Raising a lower bound with dressed operators: two O–O σ bonds and two lone pairs of trioxidane

Trioxidane (H₂O₃, SMILES OOO, with its heavy atoms numbered from the left). Bond lengths in Å: O1–O2, O2–O3 1.39. We keep 8 electrons in 6 atom-centred combinations of RHF/cc-pVDZ orbitals, and freeze the other 18. They are 1 = sp(O2), 2 = sp(O1→O2), 3 = sp(O2→O1), 4 = sp(O2→O3), 5 = sp(O3→O2), 6 = p(O2).

Let a_p and b_p remove an up and a down electron from orbital p, and E_pq = a_p†a_q + b_p†b_q. Then H = Σ h_pq E_pq + ½ Σ (pq|rs) (E_pq E_rs − δ_qr E_ps) is defined by these rounded integrals, with h_pq = h_qp and (pq|rs) = (qp|rs) = (rs|pq). Any others are set to zero. That can drop small repulsion integrals, apart from their mean field, which we add to h. With that and the rounding, this H is only a model of the active space. Energies are in millihartree.
h11 = −5439, h22 = −3516, h33 = −5435, h44 = −5435, h55 = −3516, h66 = −5116, h12 = −202, h13 = −270, h14 = −270, h15 = −202, h23 = −417, h24 = −72, h25 = −21, h26 = −2, h34 = −104, h35 = −72, h36 = −12, h45 = −417, h46 = 12, h56 = 2
(11|11) = 906, (11|22) = 375, (11|33) = 754, (11|44) = 754, (11|55) = 375, (11|66) = 763, (22|22) = 941, (22|33) = 515, (22|44) = 405, (22|55) = 274, (22|66) = 405, (33|33) = 985, (33|44) = 820, (33|55) = 405, (33|66) = 781, (44|44) = 985, (44|55) = 515, (44|66) = 781, (55|55) = 941, (55|66) = 405, (66|66) = 815
(12|12) = 6, (13|13) = 89, (14|14) = 89, (15|15) = 6, (16|16) = 129, (23|23) = 15, (26|26) = 3, (34|34) = 70, (36|36) = 62, (45|45) = 15, (46|46) = 62, (56|56) = 3
(11|12) = 26, (11|13) = −31, (11|14) = −31, (11|15) = 26, (11|23) = −13, (11|24) = 10, (11|25) = −3, (11|34) = −56, (11|35) = 10, (11|36) = 3, (11|45) = −13, (11|46) = −3, (22|12) = −39, (22|13) = 63, (22|14) = −17, (22|15) = 7, (22|23) = 16, (22|24) = −8, (22|25) = −5, (22|34) = 16, (22|35) = 8, (33|12) = 10, (33|13) = 82, (33|15) = 16, (33|23) = 17, (33|24) = 6, (33|34) = 25, (33|35) = 10, (33|45) = −6, (33|46) = −3, (44|12) = 16, (44|14) = 82, (44|15) = 10, (44|23) = −6, (44|24) = 10, (44|34) = 25, (44|35) = 6, (44|36) = 3, (44|45) = 17, (55|12) = 7, (55|13) = −17, (55|14) = 63, (55|15) = −39, (55|24) = 8, (55|25) = −5, (55|34) = 16, (55|35) = −8, (55|45) = 16, (66|12) = 14, (66|13) = 27, (66|14) = 27, (66|15) = 14, (66|24) = 7, (66|34) = 3, (66|35) = 7, (66|36) = 3, (66|46) = −3
(12|13) = −11, (12|14) = 4, (12|34) = −5, (13|14) = −42, (13|15) = 4, (13|23) = 14, (13|24) = −5, (13|34) = 14, (13|35) = 4, (13|45) = −6, (14|15) = −11, (14|23) = −6, (14|24) = 4, (14|34) = 14, (14|35) = −5, (14|45) = 14, (15|34) = −5, (16|26) = 5, (16|36) = 41, (16|46) = 41, (16|56) = 5, (23|34) = 6, (34|45) = 6, (36|46) = 18

E₀ is the lowest energy of this finite-basis H for 8 electrons with total spin 0. ⟨H⟩ is linear in the moments γ_pq = ⟨E_pq⟩ and Γ(pq|rs) = ⟨E_pq E_rs⟩ − δ_qr γ_ps, the spin-free one- and two-electron reduced density matrices (RDMs). As H is real, we can take the state to be real, with γ_pq = γ_qp and Γ(pq|rs) = Γ(rs|pq) = Γ(qp|sr). Minimizing ⟨H⟩ over all values of the moments that meet a chosen set of necessary conditions is a semidefinite program, and gives a lower bound (the variational 2-RDM method, or bootstrap).

Our operators are the excitations E_pq, the triplet excitations M_pq = √6 b_p†a_q, the singlet pairs S_pq = b_q a_p + b_p a_q, the triplet pairs T_pq = √6 a_q a_p, the hole pairs S† and T†, and c_p = √2 a_p and c†. The square roots only clear fractions. Averaging a state over all directions of its spin leaves γ and Γ unchanged, so we always do so, for trial states too. Then γ and Γ determine the averages of our operators' products, through ⟨a_p†a_q⟩ = γ_pq/2, ⟨a_p†b_r†b_s a_q⟩ = [2Γ(pq|rs) + Γ(ps|rq)]/6 and ⟨a_p†a_r†a_s a_q⟩ = [Γ(pq|rs) − Γ(ps|rq)]/6, and the same with a and b exchanged.

The N-representability conditions that we impose are:
- Sum rules, two for the number of electrons and one for the total spin: Σ γ_pp = 8, Σ_r Γ(pq|rr) = 7γ_pq and Σ_r Γ(pr|rq) = −2γ_pq.
- The square O†O has ⟨O†O⟩ ≥ 0 for every real combination O of the operators in a chosen basis, so that their moment matrix ⟨A†B⟩ is positive semidefinite. It has a block for each type of operator, and the constant 1 counts as type E. Complete blocks give the P (S, T), Q (S†, T†) and G (E, M) conditions.

For a cubic operator O, the three-body terms cancel in the anticommutator {O†, O} = O†O + OO†, which we take as its square. So ⟨{O†, O}⟩ ≥ 0 is one more condition on the same moments (Erdahl). Cubic operators in the basis get blocks of their own, with entries ⟨{A†, B}⟩. The blocks Ec and Ma hold the products E_pq c_r (spin 1/2) and M_pq a_r (spin 3/2), and if complete they give the T2 condition. Sc and Ta hold S_pq c_r (spin 1/2) and T_pq a_r (spin 3/2), and give T1. Not all are independent, as S_pq c_r + S_qr c_p + S_rp c_q = 0.

This H is small enough to diagonalize, so we do that first. To make a trial state, we take the main kets of the exact lowest state, and optimize and round their amplitudes. This trial state, which we don't normalize, gives an upper bound. In its kets, pq creates the singlet pair a_p†b_q† + a_q†b_p†, and pp creates a_p†b_p†.
ψ = 500|11 23 45 66⟩ + 378|11 23 44 66⟩ + 378|11 33 45 66⟩ + 367|11 22 45 66⟩ + 367|11 23 55 66⟩ + 320|11 22 44 66⟩ + 320|11 33 55 66⟩ + 261|11 33 44 66⟩ + 243|11 22 55 66⟩ − 42|11 25 33 66⟩ − 42|11 25 44 66⟩ − 30|11 24 33 66⟩ − 30|11 35 44 66⟩ + 27|11 22 35 66⟩ + 27|11 24 55 66⟩ − 25|22 33 45 66⟩ − 25|23 44 55 66⟩ − 24|12 33 45 66⟩ − 24|15 23 44 66⟩ − 21|22 33 44 66⟩ − 21|33 44 55 66⟩ + 20|11 22 34 66⟩ + 20|11 34 55 66⟩ − 18|11 22 33 45⟩ − 18|11 23 44 55⟩ + 18|11 25 34 66⟩ − 17|12 33 44 66⟩ − 17|15 33 44 66⟩ + 17|25 33 44 66⟩ − 16|11 22 33 44⟩ − 16|11 33 44 55⟩ − 16|22 33 55 66⟩ − 16|22 44 55 66⟩ − 15|12 33 55 66⟩ − 15|15 22 44 66⟩ − 14|13 22 45 66⟩ − 14|14 23 55 66⟩ − 12|11 22 33 55⟩ − 12|11 22 44 55⟩ − 12|13 22 55 66⟩ − 12|14 22 55 66⟩ − 11|22 35 44 66⟩ − 11|24 33 55 66⟩ − 10|13 22 44 66⟩ − 10|14 33 55 66⟩ − 8|11 22 33 66⟩ − 8|11 44 55 66⟩ + 7|11 22 35 44⟩ + 7|11 24 33 55⟩ − 7|11 25 33 44⟩ + 7|22 34 55 66⟩ − 5|11 22 34 55⟩ + 4|12 44 55 66⟩ + 4|15 22 33 66⟩ − 2|13 25 44 66⟩ − 2|14 25 33 66⟩
Its energy is U ≈ −23946.656, and its correlation energy, counted from the determinant of its most occupied natural orbitals, is 74. The orbitals hold 1.99, 0.99, 1.01, 1.01, 0.99 and 2.00 electrons, each rounded separately. By the gap we mean U minus the lower bound, and by a gain or loss a rise or fall of the lower bound. We also use E₀ to judge our progress and decide when to stop.

We start with every linear and quadratic operator in the basis. The bound is then −23949.496.

The solver's cost grows with the size of the moment matrix, so here we add dressed operators: fixed combinations of up to 8 terms, each of which takes only one row. To find candidates, we take the matrix that each cubic block would have if it were complete, as 1 − θ times its value at the minimizer plus θ times its value in ψ. We search it for small submatrices with a negative eigenvalue, and round the lowest eigenvectors of the most promising. There are three ways to use each: imposing only its own square, adding it to the basis as one operator, so that it can mix with the others in its block, and adding each of its terms separately. Each way includes the one before. At each step we try each candidate as one operator, and keep the one that gains most. Afterwards we compare the three ways for the winner and a random sample of the others. Choices are made before rounding, and ties or very near ties are broken arbitrarily. Gains, losses and computed bounds follow from the rounded gaps, so a very small gain or loss shows as zero. Moments, matrix entries, weights and other diagnostics are each rounded from unrounded values, so they can disagree in the last digits, or show as zero when small. Numbers are computed in floating point unless they are called proved. Proved bounds are rounded outwards, and the windows between them come from the printed numbers, as do percentages. By the minimizer we mean the optimal moments, taken near their analytic centre if they aren't unique.

The dual solution is a certificate: it writes ⟨H⟩ as the bound plus nonnegative terms, such as weighted squares. A term's slack is its value in ψ, so the slacks add up to the gap and show where the bound, or ψ, falls short. In a tight certificate, an operator's square can therefore have a large weight only if the operator nearly annihilates ψ. A certificate's split into squares isn't unique, so squares that we quote in different places can come from different splits. If a square averages to −v at the minimizer, forcing it up to zero should raise the bound by about kv²/2, where k is its stiffness. A new operator often gains more than that, since it allows other squares too. One extra solve gives the stiffness of every square: 1/k = gᵀ(∇²Φ)⁻¹g, where g is the gradient of that average with respect to the independent moments, and Φ = −μ Σ log det is the interior-point solver's barrier, summed over the blocks and scalar inequalities, at the central path's point with μ = gap/200.

Step 1. The gap is 2.840. We try 12 candidates, and show 5.
Slack in each block or other part of the certificate, leaving out any that rounds to zero: E 1.35, M 0.55, S 0.06, S† 0.48, T† 0.40.
The off-diagonal moments that lower the minimizer's energy most, relative to ψ, are Γ(34|43) = −0.544 (−0.517 in ψ; coefficient 70 in ⟨H⟩, counting every term with this moment), Γ(36|36) = −0.023 (−0.017 in ψ; coefficient 62 in ⟨H⟩), Γ(46|46) = −0.023 (−0.017 in ψ; coefficient 62 in ⟨H⟩) and Γ(13|13) = −0.0285 (−0.0253 in ψ; coefficient 89 in ⟨H⟩).
The minimizer has Γ(34|43) = −0.544 (−0.517 in ψ; coefficient 70 in ⟨H⟩). For A = M32a3, B = M42a4, C = M53a4 and D = M23a5,
⟨{A†, A}⟩ = 3γ33 − Γ(22|33) − 2Γ(23|32) − 3Γ(33|33) = 0.0091
⟨{A†, B}⟩ = −Γ(33|44) − 2Γ(34|43) = 0.097, ⟨{B†, B}⟩ = 3γ44 − Γ(22|44) − 2Γ(24|42) − 3Γ(44|44) = 1.78
⟨{A†, C}⟩ = Γ(23|54) + 2Γ(24|53) = −0.054, ⟨{B†, C}⟩ = −2Γ(23|54) − Γ(24|53) = −1.263, ⟨{C†, C}⟩ = 3γ55 + Γ(33|44) − 2Γ(33|55) − Γ(34|43) − Γ(35|53) − 2Γ(44|55) − Γ(45|54) = 0.99
⟨{A†, D}⟩ = 3Γ(23|25) = −0.085, ⟨{B†, D}⟩ = 0, ⟨{C†, D}⟩ = −3Γ(25|45) = 0.09, ⟨{D†, D}⟩ = 3γ22 − 2Γ(22|33) − 2Γ(22|55) − Γ(23|32) − Γ(25|52) + Γ(33|55) − Γ(35|53) = 1.20
So O = A − 0.2B − 0.2C + 0.1D has ⟨{O†, O}⟩ = −0.0069, against 0.0076 in ψ.
θ | O | ⟨{O†, O}⟩ | in ψ | k | kv²/2 | gain from its square | as one operator | as separate terms
0 | E34c5 + 0.5 E25c5 − 0.5 E35c4 − 0.2 E34c1 + 0.2 E35c1 + 0.1 E35c2 − 0.04 E32c5 | −0.0091 | 0.014 | 3400 | 0.14 | 0.141 | 0.141 | 0.210
0 | M32a3 − 0.6 M42a4 + 0.4 M43a5 − 0.2 M52a5 − 0.06 M33a4 | −0.016 | 0.015 | 2200 | 0.28 | 0.246 | 0.246 | 0.319
0 | M32a3 − 0.4 M42a4 + 0.4 M43a5 + 0.05 M22a4 | −0.011 | 0.017 | 3000 | 0.18 | 0.158 | 0.158 | 0.303
0 | M32a3 − 0.2 M42a4 − 0.2 M53a4 + 0.1 M23a5 | −0.0069 | 0.0076 | 9700 | 0.23 | 0.181 | 0.181 | 0.233
0 | S22c3 + 0.5 S33c2 − 0.1 S12c3 + 0.1 S34c2 + 0.06 S22c4 + 0.05 S11c2 + 0.05 S66c2 | −0.0080 | 0.0030 | 4900 | 0.16 | 0.087 | 0.087 | 0.105
We keep M32a3 − 0.6 M42a4 + 0.4 M43a5 − 0.2 M52a5 − 0.06 M33a4. To see why M43a5 and M42a4 go together, note that (M43a5)†|11 22 44 66⟩ = (M42a4)†|11 23 45 66⟩. These kets have amplitudes 320 and 500 in ψ, so they cancel in the adjoint of M43a5 − 0.64 M42a4. Its square averages to 0.10 in ψ, against 1.2 for M43a5 alone.

Step 2. The gap is 2.594. We try 9 candidates, and show 5.
Terms with most slack, taking at most one from each block: the square of M32a3 − 0.6 M42a4 + 0.4 M43a5 − 0.2 M52a5 + … with weight 29 has 0.44; the square of E55 − 0.67 E22 + 0.43 E45 + 0.38 E14 + … with weight 161 has 0.41.
θ | O | ⟨{O†, O}⟩ | in ψ | k | kv²/2 | gain from its square | as one operator | as separate terms
0 | M32a3 + M34a5 − 0.7 M43a5 − 0.7 M53a4 + 0.25 M23a5 | −0.012 | 0.013 | 860 | 0.062 | 0.051 | 0.071 | 0.166
0.7 | M61a6 − M62a6 − 0.8 M64a6 | −0.0014 | 0 | 3200 | 0.003 | 0.004 | 0.005 | 0.007
0 | M32a3 − 0.2 M42a4 + 0.2 M43a5 + 0.05 M22a4 − 0.04 M31a2 | −0.0025 | 0.0029 | 41000 | 0.13 | 0.136 | 0.143 | 0.148
0 | S55c4 + 0.5 S44c5 − 0.1 S15c4 + 0.1 S34c5 + 0.06 S55c3 + 0.05 S11c5 + 0.04 S66c5 | −0.0070 | 0.0020 | 7500 | 0.18 | 0.138 | 0.138 | 0.152
0 | S55c4 + 0.3 S44c5 − 0.1 S15c4 + 0.1 S34c5 + 0.04 S11c5 + 0.04 S66c5 | −0.0033 | 0.0045 | 8000 | 0.044 | 0.047 | 0.047 | 0.062
We keep M32a3 − 0.2 M42a4 + 0.2 M43a5 + 0.05 M22a4 − 0.04 M31a2. Note that (M32a3)†|11 35 44 66⟩ = (M22a4)†|11 23 45 66⟩. These kets have amplitudes −30 and 500 in ψ, so they cancel in the adjoint of M32a3 + 0.06 M22a4. Its square averages to 0.0040 in ψ, against 0.010 for M32a3 alone.

Step 3. The gap is 2.451. We try 11 candidates, and show 4.
θ | O | ⟨{O†, O}⟩ | in ψ | k | kv²/2 | gain from its square | as one operator | as separate terms
0 | M34a5 + 0.7 M32a3 − 0.7 M53a4 − 0.6 M43a5 + 0.4 M54a5 + 0.3 M11a3 + 0.2 M23a5 | −0.011 | 0.0089 | 760 | 0.046 | 0.044 | 0.070 | 0.162
0.7 | M62a6 − 0.5 M61a6 − 0.5 M63a6 + 0.5 M64a6 + 0.3 M65a6 | −0.0014 | 0 | 5500 | 0.005 | 0.006 | 0.006 | 0.013
0.7 | M62a6 − 0.6 M63a6 | −0.00064 | 0 | 14000 | 0.003 | 0.003 | 0.003 | 0.005
0.7 | S22c3 + S33c2 − 0.22 S12c3 + 0.11 S33c4 − 0.07 S33c5 + 0.05 S11c3 − 0.05 S33c1 + 0.04 S66c3 | −0.011 | 0.0027 | 3200 | 0.19 | 0.143 | 0.143 | 0.155
We keep S22c3 + S33c2 − 0.22 S12c3 + 0.11 S33c4 − 0.07 S33c5 + 0.05 S11c3 − 0.05 S33c1 + 0.04 S66c3. Note that (S22c3)†|11 35 44 66⟩ = −(S33c5)†|11 22 44 66⟩. These kets have amplitudes −30 and 320 in ψ, so they cancel in the adjoint of S22c3 − 0.094 S33c5. Its square averages to 0.015 in ψ, against 0.021 for S22c3 alone.

Step 4. The gap is 2.308. We try 10 candidates, and show 4.
The minimizer has Γ(23|45) = 0.980 (0.971 in ψ; coefficient 0 in ⟨H⟩) and Γ(25|43) = −0.469 (−0.473 in ψ; coefficient 0 in ⟨H⟩). For A = M44a5, B = M32a4, C = M23a4 and D = M42a5,
⟨{A†, A}⟩ = 3γ44 − 3Γ(44|44) − Γ(44|55) − 2Γ(45|54) = 0.0091
⟨{A†, B}⟩ = Γ(23|45) + 2Γ(25|43) = 0.0423, ⟨{B†, B}⟩ = 3γ33 − 2Γ(22|33) + Γ(22|44) − Γ(23|32) − Γ(24|42) − 2Γ(33|44) − Γ(34|43) = 1.2078
⟨{A†, C}⟩ = Γ(23|54) + 2Γ(24|53) = −0.0388, ⟨{B†, C}⟩ = −3Γ(23|23) = −1.0773, ⟨{C†, C}⟩ = 3γ22 − 2Γ(22|33) − 2Γ(22|44) − Γ(23|32) − Γ(24|42) + Γ(33|44) − Γ(34|43) = 0.9925
⟨{A†, D}⟩ = −3Γ(24|44) + Γ(24|55) − Γ(25|54) = 0.0723, ⟨{B†, D}⟩ = −3Γ(34|54) = −0.127, ⟨{C†, D}⟩ = 0, ⟨{D†, D}⟩ = 3γ44 − 2Γ(22|44) + Γ(22|55) − Γ(24|42) − Γ(25|52) − 2Γ(44|55) − Γ(45|54) = 0.990
So O = A − 0.38B − 0.37C − 0.12D has ⟨{O†, O}⟩ = −0.0017, against 0.0037 in ψ.
θ | O | ⟨{O†, O}⟩ | in ψ | k | kv²/2 | gain from its square | as one operator | as separate terms
0 | M34a5 + 0.8 M32a3 − 0.7 M53a4 − 0.63 M43a5 + 0.23 M23a5 | −0.011 | 0.012 | 890 | 0.054 | 0.046 | 0.092 | 0.135
0.7 | M62a6 − M63a6 − 0.6 M64a6 | −0.00087 | 0 | 3500 | 0.001 | 0.001 | 0.002 | 0.003
0 | M44a5 − 0.38 M32a4 − 0.37 M23a4 − 0.12 M42a5 | −0.0017 | 0.0037 | 12000 | 0.017 | 0.020 | 0.024 | 0.029
0 | S55c4 + 0.1 S11c5 + 0.1 S34c5 + 0.1 S66c5 − 0.07 S11c4 − 0.06 S15c4 − 0.06 S66c4 | −0.0048 | 0.0039 | 6600 | 0.076 | 0.081 | 0.107 | 0.188
We keep S55c4 + 0.1 S11c5 + 0.1 S34c5 + 0.1 S66c5 − 0.07 S11c4 − 0.06 S15c4 − 0.06 S66c4.

Step 5. The gap is 2.201. We try 9 candidates, and show 4.
θ | O | ⟨{O†, O}⟩ | in ψ | k | kv²/2 | gain from its square | as one operator | as separate terms
0 | M34a5 + 0.9 M32a3 − 0.6 M43a5 − 0.6 M53a4 + 0.24 M23a5 − 0.1 M21a4 + 0.1 M21a5 | −0.0085 | 0.0091 | 880 | 0.032 | 0.029 | 0.088 | 0.127
0.7 | M61a6 − 0.7 M63a6 − 0.6 M64a6 − 0.5 M62a6 | −0.0011 | 0 | 3600 | 0.002 | 0.004 | 0.005 | 0.008
0 | M44a5 − 0.5 M23a4 − 0.5 M32a4 + 0.5 M42a3 + 0.15 M53a5 | −0.0035 | 0.0071 | 3200 | 0.020 | 0.020 | 0.028 | 0.059
0 | M44a5 − 0.3 M22a3 − 0.07 M33a5 − 0.07 M42a5 + 0.03 M41a4 | −0.00087 | 0.0024 | 22000 | 0.008 | 0.012 | 0.025 | 0.047
We keep M34a5 + 0.9 M32a3 − 0.6 M43a5 − 0.6 M53a4 + 0.24 M23a5 − 0.1 M21a4 + 0.1 M21a5. Note that (M34a5)†|11 25 33 66⟩ = (M23a5)†|11 22 45 66⟩. These kets have amplitudes −42 and 367 in ψ, so they cancel in the adjoint of M34a5 + 0.11 M23a5. Its square averages to 0.0066 in ψ, against 0.019 for M34a5 alone.

Step 6. The gap is 2.113. We try 8 candidates, and show 4.
Off the diagonal, the energy is lowered most by Γ(11|34) = 0.167 (0.155 in ψ; coefficient −112 in ⟨H⟩), γ34 = 0.083 (0.077 in ψ; coefficient −208 in ⟨H⟩) and Γ(34|43) = −0.527 (−0.517 in ψ; coefficient 70 in ⟨H⟩).
For A = M62a6 and B = M32a6,
⟨{A†, A}⟩ = 3γ66 − Γ(22|66) − 2Γ(26|62) − 3Γ(66|66) = −0.00011
⟨{A†, B}⟩ = 3γ36 − 2Γ(22|36) − Γ(23|62) − 3Γ(36|66) = 0.010, ⟨{B†, B}⟩ = 3γ33 − 2Γ(22|33) + Γ(22|66) − Γ(23|32) − Γ(26|62) − 2Γ(33|66) − Γ(36|63) = 1.07
So O = A − 0.01B has ⟨{O†, O}⟩ = −0.00020, against 0.00011 in ψ.
θ | O | ⟨{O†, O}⟩ | in ψ | k | kv²/2 | gain from its square | as one operator | as separate terms
0 | M22a3 + 0.7 M42a3 − 0.45 M23a4 + 0.4 M53a5 − 0.3 M52a3 − 0.27 M32a4 + 0.27 M43a4 + 0.05 M21a3 | −0.0060 | 0.0083 | 470 | 0.008 | 0.009 | 0.012 | 0.049
0.7 | M63a6 − 0.7 M62a6 + 0.5 M64a6 − 0.4 M61a6 | −0.00076 | 0 | 5900 | 0.002 | 0.002 | 0.002 | 0.008
0 | M62a6 − 0.01 M32a6 | −0.00020 | 0.00011 | 30000 | 0.001 | 0.002 | 0.003 | 0.008
0 | S25c4 − 0.9 S55c4 − 0.73 S24c5 − 0.6 S44c5 + 0.56 S22c5 − 0.36 S33c5 − 0.06 S11c4 + 0.06 S44c2 | −0.0040 | 0.026 | 140 | 0.001 | 0.002 | 0.036 | 0.095
We keep S25c4 − 0.9 S55c4 − 0.73 S24c5 − 0.6 S44c5 + 0.56 S22c5 − 0.36 S33c5 − 0.06 S11c4 + 0.06 S44c2. Note that (S55c4)†|11 24 33 66⟩ = −(S44c2)†|11 33 55 66⟩. These kets have amplitudes −30 and 320 in ψ, so they cancel in the adjoint of S55c4 − 0.094 S44c2. Its square averages to 0.015 in ψ, against 0.021 for S55c4 alone.

Step 7. The gap is 2.077. We try 8 candidates, and show 5.
Slack by part: E 0.78, M 0.22, S 0.04, S† 0.28, T† 0.33, Ma 0.25, Sc 0.18.
θ | O | ⟨{O†, O}⟩ | in ψ | k | kv²/2 | gain from its square | as one operator | as separate terms
0 | M52a4 + 0.8 M42a5 − 0.5 M42a3 + 0.44 M32a4 + 0.43 M23a4 − 0.3 M53a5 − 0.15 M12a4 + 0.15 M13a5 | −0.0031 | 0.0077 | 1900 | 0.009 | 0.010 | 0.019 | 0.047
0.7 | M63a6 − 0.7 M62a6 − 0.5 M61a6 + 0.3 M64a6 | −0.00050 | 0 | 6900 | 0.001 | 0.002 | 0.002 | 0.006
0 | M44a5 + 0.18 M32a4 − 0.18 M33a5 − 0.06 M43a4 + 0.03 M41a4 | −0.0023 | 0.0021 | 15000 | 0.040 | 0.050 | 0.078 | 0.089
0 | S55c4 + 0.5 S44c5 − 0.4 S15c4 − 0.14 S45c1 + 0.1 S34c5 + 0.06 S55c3 + 0.04 S11c5 + 0.04 S66c5 | −0.0046 | 0.0023 | 6700 | 0.071 | 0.069 | 0.108 | 0.156
0 | S55c4 − 0.46 S15c4 + 0.2 S44c5 − 0.2 S45c1 + 0.12 S34c5 + 0.03 S11c5 + 0.03 S66c5 | −0.0023 | 0.0038 | 9100 | 0.024 | 0.028 | 0.096 | 0.132
We keep S55c4 + 0.5 S44c5 − 0.4 S15c4 − 0.14 S45c1 + 0.1 S34c5 + 0.06 S55c3 + 0.04 S11c5 + 0.04 S66c5.

Step 8. The gap is 1.969. We try 6 candidates, and show 5.
The minimizer has Γ(24|53) = −0.448 (−0.443 in ψ; coefficient 0 in ⟨H⟩) and Γ(24|42) = −0.484 (−0.493 in ψ; coefficient 0 in ⟨H⟩). For A = M44a5, B = M32a4, C = M23a4 and D = M33a5,
⟨{A†, A}⟩ = 3γ44 − 3Γ(44|44) − Γ(44|55) − 2Γ(45|54) = 0.0087
⟨{A†, B}⟩ = Γ(23|45) + 2Γ(25|43) = 0.03814, ⟨{B†, B}⟩ = 3γ33 − 2Γ(22|33) + Γ(22|44) − Γ(23|32) − Γ(24|42) − 2Γ(33|44) − Γ(34|43) = 1.2040
⟨{A†, C}⟩ = Γ(23|54) + 2Γ(24|53) = −0.0388, ⟨{B†, C}⟩ = −3Γ(23|23) = −1.0780, ⟨{C†, C}⟩ = 3γ22 − 2Γ(22|33) − 2Γ(22|44) − Γ(23|32) − Γ(24|42) + Γ(33|44) − Γ(34|43) = 0.9951
⟨{A†, D}⟩ = −Γ(33|44) − 2Γ(34|43) = 0.0625, ⟨{B†, D}⟩ = Γ(23|45) − Γ(25|43) = 1.4472, ⟨{C†, D}⟩ = −2Γ(23|54) − Γ(24|53) = −1.2676, ⟨{D†, D}⟩ = 3γ33 − 3Γ(33|33) − Γ(33|55) − 2Γ(35|53) = 1.816
So O = A + 0.83B + 0.47C − 0.37D has ⟨{O†, O}⟩ = −0.0019, against 0.011 in ψ.
θ | O | ⟨{O†, O}⟩ | in ψ | k | kv²/2 | gain from its square | as one operator | as separate terms
0 | M12a3 − 0.5 M32a3 + 0.3 M41a5 − 0.24 M41a4 − 0.16 M43a5 + 0.15 M42a4 − 0.1 M12a5 + 0.08 M31a3 | −0.0032 | 0.0052 | 4800 | 0.025 | 0.023 | 0.041 | 0.086
0 | M12a3 + 0.38 M41a5 − 0.3 M32a3 − 0.28 M41a4 − 0.1 M12a5 + 0.07 M31a3 | −0.0017 | 0.0037 | 9000 | 0.013 | 0.012 | 0.056 | 0.065
0 | M44a5 + 0.9 M32a4 + 0.5 M23a4 − 0.4 M33a5 + 0.3 M32a3 | −0.0030 | 0.011 | 2600 | 0.012 | 0.014 | 0.027 | 0.035
0 | M44a5 + 0.83 M32a4 + 0.47 M23a4 − 0.37 M33a5 | −0.0019 | 0.011 | 4000 | 0.007 | 0.009 | 0.028 | 0.033
0 | M54a5 + 0.18 M22a4 − 0.18 M23a5 − 0.13 M53a4 + 0.05 M41a5 | −0.0013 | 0.0029 | 6600 | 0.006 | 0.006 | 0.016 | 0.052
We keep M12a3 + 0.38 M41a5 − 0.3 M32a3 − 0.28 M41a4 − 0.1 M12a5 + 0.07 M31a3.

Step 9. The gap is 1.913. We try 8 candidates, and show 5.
Terms with most slack: the square of E22 − 0.9 E55 − 0.64 E15 + 0.63 E32 + … with weight 71 has 0.30; the square of T45† + 0.55 T23† + 0.35 T15† − 0.25 T12† + … with weight 65 has 0.19.
θ | O | ⟨{O†, O}⟩ | in ψ | k | kv²/2 | gain from its square | as one operator | as separate terms
0 | M23a5 − M32a3 + 0.7 M32a5 − 0.38 M22a4 + 0.17 M42a4 + 0.15 M53a4 | −0.0040 | 0.012 | 690 | 0.006 | 0.005 | 0.019 | 0.089
0.7 | M63a6 − 0.6 M61a6 + 0.6 M64a6 | −0.0017 | 0 | 6200 | 0.009 | 0.008 | 0.010 | 0.014
0 | M44a5 + 0.73 M32a4 + 0.45 M23a4 − 0.4 M22a3 − 0.34 M33a5 | −0.0026 | 0.0095 | 3100 | 0.010 | 0.011 | 0.024 | 0.043
0 | M43a5 + 0.73 M53a4 − 0.4 M54a5 − 0.3 M42a4 + 0.1 M32a5 | −0.0019 | 0.0074 | 2300 | 0.004 | 0.005 | 0.034 | 0.057
0 | S22c3 + 0.8 S33c2 − 0.13 S13c2 + 0.1 S22c4 + 0.1 S34c2 + 0.06 S14c3 + 0.05 S11c2 + 0.04 S66c2 | −0.0047 | 0.0037 | 3800 | 0.042 | 0.038 | 0.063 | 0.088
We keep S22c3 + 0.8 S33c2 − 0.13 S13c2 + 0.1 S22c4 + 0.1 S34c2 + 0.06 S14c3 + 0.05 S11c2 + 0.04 S66c2.

Step 10. The gap is 1.850. We try 9 candidates, and show 5.
For A = E65c6 and B = E66c5,
⟨{A†, A}⟩ = 2γ66 + Γ(55|66) + 2Γ(56|65) − Γ(66|66) = 1.99690
⟨{A†, B}⟩ = −γ66 − Γ(66|66) = −3.99447, ⟨{B†, B}⟩ = 2γ66 + 2Γ(66|66) = 7.9889
So O = A + 0.5B has ⟨{O†, O}⟩ = −0.00035, against 0 in ψ.
θ | O | ⟨{O†, O}⟩ | in ψ | k | kv²/2 | gain from its square | as one operator | as separate terms
0 | E65c6 + 0.5 E66c5 | −0.00035 | 0 | 35000 | 0.002 | 0.004 | 0.004 | 0.004
0 | M44a5 + 0.17 M32a4 − 0.16 M33a5 + 0.06 M53a5 + 0.03 M41a4 | −0.0031 | 0.0017 | 19000 | 0.091 | 0.084 | 0.106 | 0.122
0.7 | M63a6 − 0.7 M61a6 + 0.4 M64a6 + 0.2 M62a6 + 0.2 M65a6 | −0.0013 | 0 | 5900 | 0.005 | 0.006 | 0.007 | 0.024
0.7 | M63a6 − 0.8 M61a6 + 0.5 M62a6 | −0.0010 | 0 | 8100 | 0.004 | 0.006 | 0.011 | 0.024
0 | M63a6 + 0.5 M64a6 | −0.00043 | 0 | 16000 | 0.001 | 0.002 | 0.005 | 0.007
We keep M44a5 + 0.17 M32a4 − 0.16 M33a5 + 0.06 M53a5 + 0.03 M41a4.

Step 11. The gap is 1.744. We try 9 candidates, and show 5.
θ | O | ⟨{O†, O}⟩ | in ψ | k | kv²/2 | gain from its square | as one operator | as separate terms
0 | M23a5 + 0.7 M32a5 + 0.5 M11a5 − 0.4 M34a5 − 0.4 M52a3 − 0.33 M22a4 | −0.0049 | 0.0064 | 1100 | 0.013 | 0.013 | 0.050 | 0.075
0.7 | M61a6 − 0.8 M63a6 − 0.6 M62a6 − 0.6 M64a6 − 0.3 M65a6 | −0.0016 | 0 | 2300 | 0.003 | 0.003 | 0.005 | 0.009
0.7 | M62a6 − 0.8 M61a6 + 0.7 M65a6 | −0.0010 | 0 | 4200 | 0.002 | 0.002 | 0.007 | 0.008
0 | M23a5 + 0.73 M32a5 − 0.6 M34a5 − 0.4 M54a5 − 0.34 M22a4 | −0.0027 | 0.012 | 990 | 0.004 | 0.003 | 0.034 | 0.052
0 | S33c2 − 0.93 S22c4 − 0.73 S25c3 + 0.67 S33c4 + 0.3 S14c3 − 0.27 S14c2 − 0.1 S13c2 + 0.05 S11c3 | −0.0010 | 0.022 | 290 | <0.001 | 0.000 | 0.005 | 0.030
We keep M23a5 + 0.7 M32a5 + 0.5 M11a5 − 0.4 M34a5 − 0.4 M52a3 − 0.33 M22a4.

Step 12. The gap is 1.694. We try 8 candidates, and show 4.
The minimizer has Γ(34|66) = 0.1549 (0.1536 in ψ; coefficient 6 in ⟨H⟩). For A = M63a6 and B = M64a6,
⟨{A†, A}⟩ = 3γ66 − Γ(33|66) − 2Γ(36|63) − 3Γ(66|66) = 0.00011
⟨{A†, B}⟩ = −Γ(34|66) − 2Γ(36|64) = −0.00042, ⟨{B†, B}⟩ = 3γ66 − Γ(44|66) − 2Γ(46|64) − 3Γ(66|66) = 0.00070
So O = A + 0.5B has ⟨{O†, O}⟩ = −0.00014, against 0 in ψ.
θ | O | ⟨{O†, O}⟩ | in ψ | k | kv²/2 | gain from its square | as one operator | as separate terms
0 | E64c6 + 0.5 E66c4 | −0.00013 | 0 | 53000 | <0.001 | 0.001 | 0.001 | 0.001
0 | M63a6 + 0.5 M64a6 | −0.00014 | 0 | 15000 | <0.001 | 0.000 | 0.002 | 0.003
0 | M32a4 + 0.7 M23a4 − 0.5 M22a4 − 0.46 M33a4 + 0.3 M24a5 − 0.3 M33a5 − 0.1 M52a4 + 0.05 M53a4 | −0.0042 | 0.0063 | 1700 | 0.015 | 0.016 | 0.028 | 0.083
0 | M32a4 + 0.7 M23a4 + 0.3 M11a4 − 0.3 M33a5 + 0.2 M12a3 − 0.1 M52a4 | −0.0022 | 0.0052 | 4700 | 0.011 | 0.013 | 0.031 | 0.080
We keep M32a4 + 0.7 M23a4 + 0.3 M11a4 − 0.3 M33a5 + 0.2 M12a3 − 0.1 M52a4.

Step 13. The gap is 1.663. We try 8 candidates, and show 6.
For A = M62a6 and B = M63a5,
⟨{A†, A}⟩ = 3γ66 − Γ(22|66) − 2Γ(26|62) − 3Γ(66|66) = 0.000041
⟨{A†, B}⟩ = Γ(23|65) − Γ(25|63) = −0.0129, ⟨{B†, B}⟩ = 3γ66 + Γ(33|55) − 2Γ(33|66) − Γ(35|53) − Γ(36|63) − 2Γ(55|66) − Γ(56|65) = 1.51
So O = A + 0.01B has ⟨{O†, O}⟩ = −0.000066, against 0.00015 in ψ.
θ | O | ⟨{O†, O}⟩ | in ψ | k | kv²/2 | gain from its square | as one operator | as separate terms
0 | E64c6 + 0.5 E66c4 | −0.000081 | 0 | 50000 | <0.001 | 0.000 | 0.000 | 0.000
0 | M61a6 − M63a6 − 0.4 M64a6 − 0.3 M62a6 + 0.1 M12a6 − 0.1 M13a6 | −0.0012 | 0.00029 | 3700 | 0.003 | 0.004 | 0.007 | 0.018
0.7 | M63a6 − 0.9 M61a6 + 0.2 M62a6 | −0.00056 | 0 | 7600 | 0.001 | 0.002 | 0.007 | 0.012
0 | M63a6 − 0.8 M61a6 | −0.00048 | 0 | 11000 | 0.001 | 0.002 | 0.007 | 0.007
0 | M62a6 − 0.5 M61a6 | −0.00011 | 0 | 19000 | <0.001 | 0.000 | 0.010 | 0.011
0 | M62a6 + 0.01 M63a5 | −0.000066 | 0.00015 | 35000 | <0.001 | 0.000 | 0.012 | 0.012
We keep M62a6 + 0.01 M63a5.

Step 14. The gap is 1.651. We try 7 candidates, and show 6.
For A = M62a6 and B = M61a6,
⟨{A†, A}⟩ = 3γ66 − Γ(22|66) − 2Γ(26|62) − 3Γ(66|66) = 0.00020
⟨{A†, B}⟩ = −Γ(12|66) − 2Γ(16|62) = 0.00033, ⟨{B†, B}⟩ = 3γ66 − Γ(11|66) − 2Γ(16|61) − 3Γ(66|66) = 0.00034
So O = A − 0.8B has ⟨{O†, O}⟩ = −0.00011, against 0 in ψ.
θ | O | ⟨{O†, O}⟩ | in ψ | k | kv²/2 | gain from its square | as one operator | as separate terms
0 | M14a5 − 0.86 M32a4 − 0.6 M23a4 + 0.29 M33a5 − 0.1 M12a5 + 0.08 M52a4 − 0.05 M41a4 + 0.04 M31a5 | −0.0050 | 0.0048 | 1800 | 0.023 | 0.020 | 0.086 | 0.184
0 | M14a5 − M32a4 − 0.7 M23a4 + 0.3 M33a5 − 0.1 M12a5 + 0.1 M52a4 − 0.05 M41a4 | −0.0052 | 0.0063 | 1400 | 0.019 | 0.016 | 0.045 | 0.133
0.7 | M62a6 + 0.9 M65a6 − 0.6 M61a6 | −0.00087 | 0 | 3600 | 0.001 | 0.001 | 0.003 | 0.006
0 | M62a6 + 0.9 M65a6 | −0.00037 | 0 | 7000 | <0.001 | 0.000 | 0.003 | 0.004
0 | M54a5 + 0.5 M34a5 − 0.12 M53a4 + 0.08 M22a4 − 0.04 M51a5 | −0.00044 | 0.0025 | 2500 | <0.001 | 0.000 | 0.007 | 0.051
0 | M62a6 − 0.8 M61a6 | −0.00011 | 0 | 14000 | <0.001 | 0.000 | 0.001 | 0.002
We keep M14a5 − 0.86 M32a4 − 0.6 M23a4 + 0.29 M33a5 − 0.1 M12a5 + 0.08 M52a4 − 0.05 M41a4 + 0.04 M31a5.

With 14 dressed operators, the bound is −23948.221 and the gap is 1.565. We stop here, because our limited search finds no candidate that gains much, though a wider one might. The operators' squares alone would leave a gap of 2.023, and their separate terms (59 operators) would leave 1.133.
For comparison, a greedy search with up to 14 plain operators, which also adds many operators at once and prunes them, picks these, with the gap after each: M22a4, M32a3, M42a4 and M43a5 → 2.537; M31a3 → 2.427; M34a5 and M53a4 → 2.349; M32a5 → 2.302; M12a3 and M12a5 → 2.230; M11a3 → 2.202; M31a2 → 2.161. It takes two more steps, to a gap of 2.112 with 14 operators added in all, but we undo them because they gain less per operator than this search's threshold for a last step, about 1.5% of the gap. For the dressed operators the threshold was 0.5%, so the comparison isn't on equal terms.

Completing every cubic block would leave a gap of 0.104.

The sum-of-squares certificate for the conditions that we chose, rounded to rational numbers and verified in exact arithmetic, proves E₀ ≥ −23948.221. These are some of its main squares:
weight | operator | slack
216 | E55 + 0.64 E45 − 0.62 E44 − 0.69 + … | 0.18
212 | M11 + 0.51 M33 + 0.48 M55 + 0.46 M44 + … | 0.06
132 | E22 − 0.74 E33 + 0.69 E32 − 0.65 E23 + … | 0.14
131 | S23† + 0.66 S22† + 0.65 S33† + 0.11 S34† + … | 0.02
95 | S45† + 0.69 S44† + 0.63 S55† + 0.28 S14† + … | 0.03
47 | M33 + 0.94 M44 + 0.66 M55 + 0.65 M22 + … | 0.04
The operator E45 − E44 takes an electron from the antibonding combination of sp(O3→O2) and sp(O2→O3), φ5 − φ4 (where φ_p is orbital p), which holds only 0.05 electrons. So its square averages to only 0.13 in ψ, against 1.6 for E45 alone.

With the trial state, we have proved −23948.221 ≤ E₀ ≤ −23946.655, a window of 1.566, or 2.1% of ψ's correlation energy. Our earlier diagonalization gave E₀ ≈ −23946.717, so the lower bound is off by 1.504 and the upper by 0.062.